The spectral gap from a supersymmetric partner

(a) On the line let W = 3x³/2 − 3x²/2 and H₋ = −d²/dx² + W² − W′. Its gap Δ is the slowest relaxation rate of the diffusion dX = −2W(X)dt + √2·dB. Bound Δ.
(b) As in (a), with W = 2x³ − 3x²/2.

Bounds are rounded outwards (lower ones down, upper ones up). Percentages come from the rounded numbers as printed.

(a) With Q = d/dx + W, H₋ = Q†Q annihilates the normalizable exp(−∫W). QQ† has the same spectrum without that zero, so Δ is the lowest level of H = QQ† = −d²/dx² + V, with V = W² + W′. Here V = 9x⁶/4 − 9x⁵/2 + 9x⁴/4 + 9x²/2 − 3x.

The Bakry–Émery bound Δ ≥ inf 2W′ says nothing, as 2W′ = 9x² − 6x gets down to about −1.0.

For real w(x), integrating ‖ψ′ + wψ‖² by parts gives H = A†A + U, with A = d/dx + w and U = V + w′ − w². As A†A ≥ 0, Δ ≥ inf U, and a number lies under U if the difference can be written with no negative term.

With w = ax, U = 9x⁶/4 − 9x⁵/2 + 9x⁴/4 + (9/2 − a²)x² − 3x + a, and inf U is largest near a = 1.43. For w = x,
  w′ = 1 and w² = x²
  U = 9x⁶/4 − 9x⁵/2 + 9x⁴/4 + 7x²/2 − 3x + 1
  U − 1/3 = 9x⁶/4 − 9x⁵/2 + 9x⁴/4 + 7x²/2 − 3x + 2/3 = (9/4)x⁴(x − 1)² + (7/2)(x − 3/7)² + 1/42 ≥ 0
so Δ ≥ 1/3 > 0.333.

With w = bx + a, U = 9x⁶/4 − 9x⁵/2 + 9x⁴/4 + (9/2 − b²)x² − (2ab + 3)x + b − a², and inf U is largest near a = −0.707 and b = 2.12. For w = 21x/10 − 7/10,
  w′ = 21/10 and w² = 441x²/100 − 147x/50 + 49/100
  U = 9x⁶/4 − 9x⁵/2 + 9x⁴/4 + 9x²/100 − 3x/50 + 161/100
  U − 8/5 = (9/4)x⁴(x − 1)² + (9/100)(x − 1/3)² ≥ 0
so Δ ≥ 8/5 = 1.6.

No orthogonality is needed for an upper bound on the partner. Take ψ = φ = e^(−5(x − 1/3)²/4), so that ψ′/φ = 5/6 − 5x/2. Averaging over the normalized φ², x is Gaussian with mean 1/3 and variance 1/5, so ⟨x⟩ = 1/3, ⟨x²⟩ = 14/45, ⟨x⁴⟩ = 538/2025, ⟨x⁵⟩ = 338/1215 and ⟨x⁶⟩ = 6532/18225. Then
  kinetic = ⟨25x²/4 − 25x/6 + 25/36⟩ = 35/18 − 25/18 + 25/36 = 5/4
  potential = ⟨9x⁶/4 − 9x⁵/2 + 9x⁴/4 + 9x²/2 − 3x⟩ = 1633/2025 − 169/135 + 269/450 + 7/5 − 1 = 2237/4050
and Δ ≤ 5/4 + 2237/4050 = 14599/8100 < 1.803.

So 1.600 ≤ Δ ≤ 1.803, a gap of 11% of Δ itself. Numerically (uncertified) Δ ≈ 1.7757. On the same scale the lower bounds 0.333 and 1.600 miss it by 81% and 9.9%, and the upper by 1.5%.

(b) Here V = 4x⁶ − 6x⁵ + 9x⁴/4 + 6x² − 3x.

The Bakry–Émery bound Δ ≥ inf 2W′ says nothing, as 2W′ = 12x² − 6x gets down to about −0.75.

With w = ax, U = 4x⁶ − 6x⁵ + 9x⁴/4 + (6 − a²)x² − 3x + a, and inf U is largest near a = 1.78. For w = 2x,
  w′ = 2 and w² = 4x²
  U = 4x⁶ − 6x⁵ + 9x⁴/4 + 2x² − 3x + 2
  U − 7/8 = 4x⁶ − 6x⁵ + 9x⁴/4 + 2x² − 3x + 9/8 = (x − 3/4)²(4x⁴ + 2) ≥ 0
so Δ ≥ 7/8 = 0.875.

With w = bx + a, U = 4x⁶ − 6x⁵ + 9x⁴/4 + (6 − b²)x² − (2ab + 3)x + b − a², and inf U is largest near a = −0.616 and b = 2.46. For w = 61x/25 − 3/5,
  w′ = 61/25 and w² = 3721x²/625 − 366x/125 + 9/25
  U = 4x⁶ − 6x⁵ + 9x⁴/4 + 29x²/625 − 9x/125 + 52/25
  U − 41/20 = 4x⁴(x − 3/4)² + (27/625)(x − 5/6)² + 2x²/625 ≥ 0
so Δ ≥ 41/20 = 2.05.

Take ψ = φ = e^(−3(x − 1/4)²/2), so that ψ′/φ = 3/4 − 3x. Averaging over the normalized φ², x is Gaussian with mean 1/4 and variance 1/6, so ⟨x⟩ = 1/4, ⟨x²⟩ = 11/48, ⟨x⁴⟩ = 115/768, ⟨x⁵⟩ = 403/3072 and ⟨x⁶⟩ = 5809/36864. Then
  kinetic = ⟨9x² − 9x/2 + 9/16⟩ = 33/16 − 9/8 + 9/16 = 3/2
  potential = ⟨4x⁶ − 6x⁵ + 9x⁴/4 + 6x² − 3x⟩ = 5809/9216 − 403/512 + 345/1024 + 11/8 − 3/4 = 1855/2304
and Δ ≤ 3/2 + 1855/2304 = 5311/2304 < 2.306.

So 2.050 ≤ Δ ≤ 2.306, a gap of 11% of Δ itself. Numerically (uncertified) Δ ≈ 2.2756. On the same scale the lower bounds 0.875 and 2.050 miss it by 62% and 9.9%, and the upper by 1.3%.